A sum of squares for the Ising model in a tilted field on a star with three arms

Each site has a spin ½ with Pauli matrices X, Y, Z, and a string is a product of these. Enclose the lowest eigenvalue E₀ of
  (a) H = 2Z₁Z₂ + 2Z₁Z₃ + 2Z₁Z₄ − 4X₁ − 5X₂ − 5X₃ − 5X₄ − Z₁ − Z₂ − Z₃ − Z₄
  (b) H = Z₁Z₂ + Z₁Z₃ + Z₁Z₄ − 3X₁ − 3X₂ − 3X₃ − 3X₄ − 2Z₁ − 2Z₂ − 2Z₃ − 2Z₄

Bounds are rounded outwards (lower ones down, upper ones up). Unless stated otherwise, percentages come from the rounded numbers as printed.

(a) Giving each term its own lowest eigenvalue, E₀ ≥ −29. The aim is to write the energy as a constant plus squares A†A, whose means cannot be negative. H is unchanged by the site permutations (2 3 4) and (2 3). Average the ground state over the group that these generate, and write ≃ between operators that then have equal means. Then H ≃ 6Z₁Z₂ − 4X₁ − 15X₂ − Z₁ − 3Z₂. In A†A, two strings with real coefficients leave a cross term only if they commute, and a relative factor i reverses that. Take
  A₁ = 12Z₁Z₃ − X₁ + 4X₃ − 3Z₁ + iY₃ − 14iZ₁Y₃
    A₁†A₁ = 367 − 80Z₃ − 336X₃ − 8X₁X₃ + 28Y₁Y₃ + 112Z₁Z₃ − 28Z₁ ≃ 367 − 80Z₂ − 336X₂ − 8X₁X₂ + 28Y₁Y₂ + 112Z₁Z₂ − 28Z₁
  A₂ = 10 − 8X₁ − 4X₃ + 2iY₁Z₂ − iY₁Z₃ + 3iZ₁Y₃ + 2iY₁Z₄
    A₂†A₂ = 198 − 160X₁ − 80X₃ + 58X₁X₃ + 32Z₁Z₂ + 8Z₁Z₃ − 40Y₁Y₃ + 32Z₁Z₄ − 4Z₂Z₃ + 8Z₂Z₄ − 4Z₃Z₄ ≃ 198 − 160X₁ − 80X₂ + 58X₁X₂ + 72Z₁Z₂ − 40Y₁Y₂
Let W = 3A₁†A₁ + 2A₂†A₂, and compare it with the energy term by term:
operator | coefficient in W | in 80H
Z₁Z₂ | 3·112 + 2·72 = 480 | 480
X₁ | 2·(−160) = −320 | −320
X₂ | 3·(−336) + 2·(−80) = −1168 | −1200
Z₁ | 3·(−28) = −84 | −80
Z₂ | 3·(−80) = −240 | −240
X₁X₂ | 3·(−8) + 2·58 = 92 | 0
Y₁Y₂ | 3·28 + 2·(−40) = 4 | 0
1 | 3·367 + 2·198 = 1497 | 0
So 80H ≃ W − 1497 − 32X₂ + 4Z₁ − 92X₁X₂ − 4Y₁Y₂. As ⟨W⟩ ≥ 0 and no string's mean exceeds 1 in size, E₀ ≥ (−1497 − 32 − 4 − 92 − 4)/80 = −20.3625.

For an upper bound, take these blocks side by side (unnormalized, with Z = 1 on ↑):
  3|↑↑↑⟩ + 3|↑↑↓⟩ + 3|↑↓↑⟩ + 3|↑↓↓⟩ + 4|↓↑↑⟩ + 3|↓↑↓⟩ + 3|↓↓↑⟩ + 2|↓↓↓⟩ on sites 1, 2 and 4, with ⟨X₁⟩ = ⟨X₂⟩ = ⟨X₄⟩ = 36/37, ⟨Z₁⟩ = −1/37, ⟨Z₂⟩ = ⟨Z₄⟩ = 6/37, ⟨Z₁Z₂⟩ = ⟨Z₁Z₄⟩ = −6/37
  5|↑⟩ + 4|↓⟩ on site 3, with ⟨X₃⟩ = 40/41, ⟨Z₃⟩ = 9/41
A term's mean is the product of its parts' means in the blocks. This gives ⟨H⟩ = 2·(−6/37) + 2·(−1/37)·(9/41) + 2·(−6/37) − 4·(36/37) − 5·(36/37) − 5·(40/41) − 5·(36/37) + 1/37 − 6/37 − 9/41 − 6/37 ≤ −19.6769.

Hence −20.3625 ≤ E₀ ≤ −19.6769, a gap of 3.5% of the trial energy's depth below the spectrum's mean (at 0). Numerically (uncertified) E₀ ≈ −19.9386, so the lower bound has 62% of the slack. Of the unrounded lower bound's slack in the ground state, in shares rounded to add up, the squares in turn hold 41%, 17%, and the leftover terms 42%.

(b) Term by term, E₀ ≥ −23. Average as before. Then H ≃ 3Z₁Z₂ − 3X₁ − 9X₂ − 2Z₁ − 6Z₂. Take
  A₁ = 10 − 9X₄ − 2Z₁ − 6Z₄ + 2iY₁ + 2iZ₁Y₄
    A₁†A₁ = 229 − 180X₄ − 40Z₁ − 120Z₄ + 12Z₁X₄ + 60Z₁Z₄ − 8X₁ ≃ 229 − 180X₂ − 40Z₁ − 120Z₂ + 12Z₁X₂ + 60Z₁Z₂ − 8X₁
  A₂ = X₂ − 4Z₁ + 4iY₁
    A₂†A₂ = 33 − 8Z₁X₂ − 32X₁
Let W = 2A₁†A₁ + 3A₂†A₂:
operator | in W | in 40H
Z₁Z₂ | 2·60 = 120 | 120
X₁ | 2·(−8) + 3·(−32) = −112 | −120
X₂ | 2·(−180) = −360 | −360
Z₁ | 2·(−40) = −80 | −80
Z₂ | 2·(−120) = −240 | −240
Z₁X₂ | 2·12 + 3·(−8) = 0 | 0
1 | 2·229 + 3·33 = 557 | 0
So 40H ≃ W − 557 − 8X₁. Thus E₀ ≥ (−557 − 8)/40 = −113/8 = −14.125.

For an upper bound, take these blocks side by side:
  4|↑↑↑⟩ + 3|↑↑↓⟩ + 3|↑↓↑⟩ + 2|↑↓↓⟩ + 4|↓↑↑⟩ + 2|↓↑↓⟩ + 2|↓↓↑⟩ + |↓↓↓⟩ on sites 1, 2 and 4, with ⟨X₁⟩ = 20/21, ⟨Z₁⟩ = 13/63, ⟨X₂⟩ = ⟨X₄⟩ = 8/9, ⟨Z₂⟩ = ⟨Z₄⟩ = 3/7, ⟨Z₁Z₂⟩ = ⟨Z₁Z₄⟩ = −1/21
  2|↑⟩ + |↓⟩ on site 3, with ⟨X₃⟩ = 4/5, ⟨Z₃⟩ = 3/5
This gives ⟨H⟩ = −1/21 + (13/63)·(3/5) − 1/21 − 3·(20/21) − 3·(8/9) − 3·(4/5) − 3·(8/9) − 2·(13/63) − 2·(3/7) − 2·(3/5) − 2·(3/7) = −125/9 ≤ −13.8888.

Hence −14.125 ≤ E₀ ≤ −13.8888, a gap of 1.7% of the trial energy's depth below the spectrum's mean (at 0). Numerically E₀ ≈ −14.0007, so the lower bound has 53% of the slack. The squares hold 57%, 38%, and the leftover terms 5%.